The 1sσ level of OH⁸⁺ at R = 0.3 bohr

An electron in ℝ³ has H = −½Δ − 8/r_A − 1/r_B in atomic units, with A and B fixed 0.3 apart. In ξ = (r_A+r_B)/0.3 and η = (r_B−r_A)/0.3, 1sσ has axial angular momentum m = 0, no node in ξ and no node in η. We enclose the 1sσ eigenvalue E.

Bounds are rounded outwards (lower ones down, upper ones up). Gaps and percentages come from the printed numbers, unless stated otherwise.

At R = 0 the level is the 1s state of charge 9, at −81/2. At large R, 1sσ becomes A's n = 1 parabolic state with n₁ = 0, n₂ = 0, at −32. The multipole series −32 − 1/R estimates −35.333, without proof.

With E = −(200/9)p², 2r_Ar_B(H−E) splits into
X = −∂(ξ²−1)∂ + p²(ξ²−1) − 2.7ξ on ξ > 1 and Y = −∂(1−η²)∂ + p²(1−η²) − 2.1η on |η| < 1.
Let α be X's lowest eigenvalue, and β Y's lowest. Both grow with p, and they cancel at the p of 1sσ. So any p and λ with α ≥ λ ≥ −β prove E ≥ −(200/9)p², and the reverse inequalities prove the reverse.

For a lower bound take p = 1.27 and λ = −0.24, and put ν = 2.7/2p = 135/127 and x = 2.54(ξ−1). Expand in Laguerre functions, f = e^(−x/2) Σ cₖLₖ(x). X is the diagonal 5.08(k+1/2) − ν(ν−1) − 2.7, plus D†D with D = x d/dx + x/2 − 8/127. D†D is a sum of squares that link neighbouring k. Dropping the squares that reach k ≥ 2 can only lower X + 0.24. It leaves a diagonal tail ≥ 10.1 and this form, exact in the proof and rounded here:
0.01304c₀² + 5.093c₁² + (0.06299c₀ + c₁)².
Gaussian elimination, here and below on the exact form, gives the pivots 0.0170 (c₀), 5.86 (c₁). Each negative one counts an eigenvalue under λ, and with no negative pivot, α ≥ −0.24.

On series Σ (2l+1)uₗPₗ(η) of Legendre polynomials, Y − 0.24 has the form Σ [(2l+1)(l²+l−2.34)uₗ² + 2.1(l+1)(uₗ−uₗ₊₁)² + 1.6129(l+1)(l+2)(uₗ−uₗ₊₂)²/(2l+3)]. Dropping the squares that reach l ≥ 4 leaves a tail ≥ 17.66 and this symmetric 4×4 band matrix:
l | diagonal | to l+1 | to l+2 | pivot
0 | 0.8353 | −2.1 | −1.075 | 0.835
1 | 7.215 | −4.2 | −1.935 | 1.94
2 | 29.88 | −6.3 | – | 3.87
3 | 75.86 | – | – | 28.9
With no negative pivot, β ≥ 0.24 and E ≥ −(200/9)(1.27)² ≥ −35.85.

For an upper bound keep every square, but set the coefficients with k ≥ 2 or l ≥ 4 to zero, which can only raise α and β. At p = 1.255, λ = −0.25 and ν = 270/251, X + 0.25 gives
−0.02143c₀² + 4.999c₁² + (0.07570c₀ + c₁)² + (−0.9243c₁)²,
which is about −0.016 at (c₀, c₁) = (1, 0), so α < −0.25. Y − 0.25 gives Σ [(2l+1)(l²+l−2.35)uₗ² + 2.1(l+1)(uₗ−uₗ₊₁)² + 1.575025(l+1)(l+2)(uₗ−uₗ₊₂)²/(2l+3)], which is about −4.7 at (u₀, u₁, u₂, u₃) = (50, 17, 4, 1). So β < 0.25 and E < −35.00.

Keeping N Laguerre and L Legendre terms, and tuning p, gives these bounds on E. The spreads are the distances between the two bounds on α, and on β, at the true p.
N | L | α spread | β spread | lower | upper | gap/(−E) | time
0 | 0 | – | – | −116 | none | – | 6 ms
2 | 2 | 0.0001 | 1 | −65.8 | −33.4 | 92% | 9 ms
2 | 4 | 0.0001 | 0.02 | −35.50 | −35.28 | 0.62% | 8 ms
2 | 6 | 0.0001 | 1×10⁻⁵ | −35.2909 | −35.2892 | 0.0048% | 9 ms
3 | 6 | 6×10⁻⁶ | 1×10⁻⁵ | −35.28979 | −35.28956 | 0.00065% | 8 ms
4 | 8 | 5×10⁻⁷ | 2×10⁻⁹ | −35.2895886 | −35.2895815 | 2.0×10⁻⁵% | 8 ms
5 | 8 | 6×10⁻⁸ | 2×10⁻⁹ | −35.28958411 | −35.28958324 | 2.5×10⁻⁶% | 10 ms
The first row, with no squares, solves 2p + 1.35/p − 1.8225/p² = 4.8. With long cuts but one whole group of squares omitted, the bound is −55.6 without p²(1−η²) (58% too low), −54.4 without 2.1(1−η) (54% too low) and −35.347 without D†D (0.16% too low). The estimate −35.333 was 0.12% too low.

Uncertified, the eigenfunctions of X and Y for 1sσ have ⟨ξ⟩ = 1.405, ⟨ξ²⟩ = 2.138, ⟨η⟩ = 0.580 and ⟨η²⟩ = 0.491. So ⟨1/r_A⟩ = (20/3)(1.405 + 0.580)/(2.138 − 0.491) = 8.03, ⟨1/r_B⟩ = (20/3)(1.405 − 0.580)/(2.138 − 0.491) = 3.34. Their unrounded values give ⟨−½Δ⟩ = 32.3 and, by the virial theorem, dE/dR = 9.9.

Stretching OH⁸⁺ in 1sσ, cuts that reach a gap of 0.01% before rounding give:
R | p | N | L | E
0.15 | 0.65 | 2 | 5 | [−37.501, −37.497]
0.3 | 1.3 | 2 | 6 | [−35.291, −35.289]
0.5 | 2.1 | 2 | 7 | [−34.008, −34.006]
0.8 | 3.3 | 2 | 8 | [−33.253, −33.251]
1.2 | 4.9 | 2 | 9 | [−32.836, −32.833]
2.5 | 10 | 2 | 13 | [−32.401, −32.399]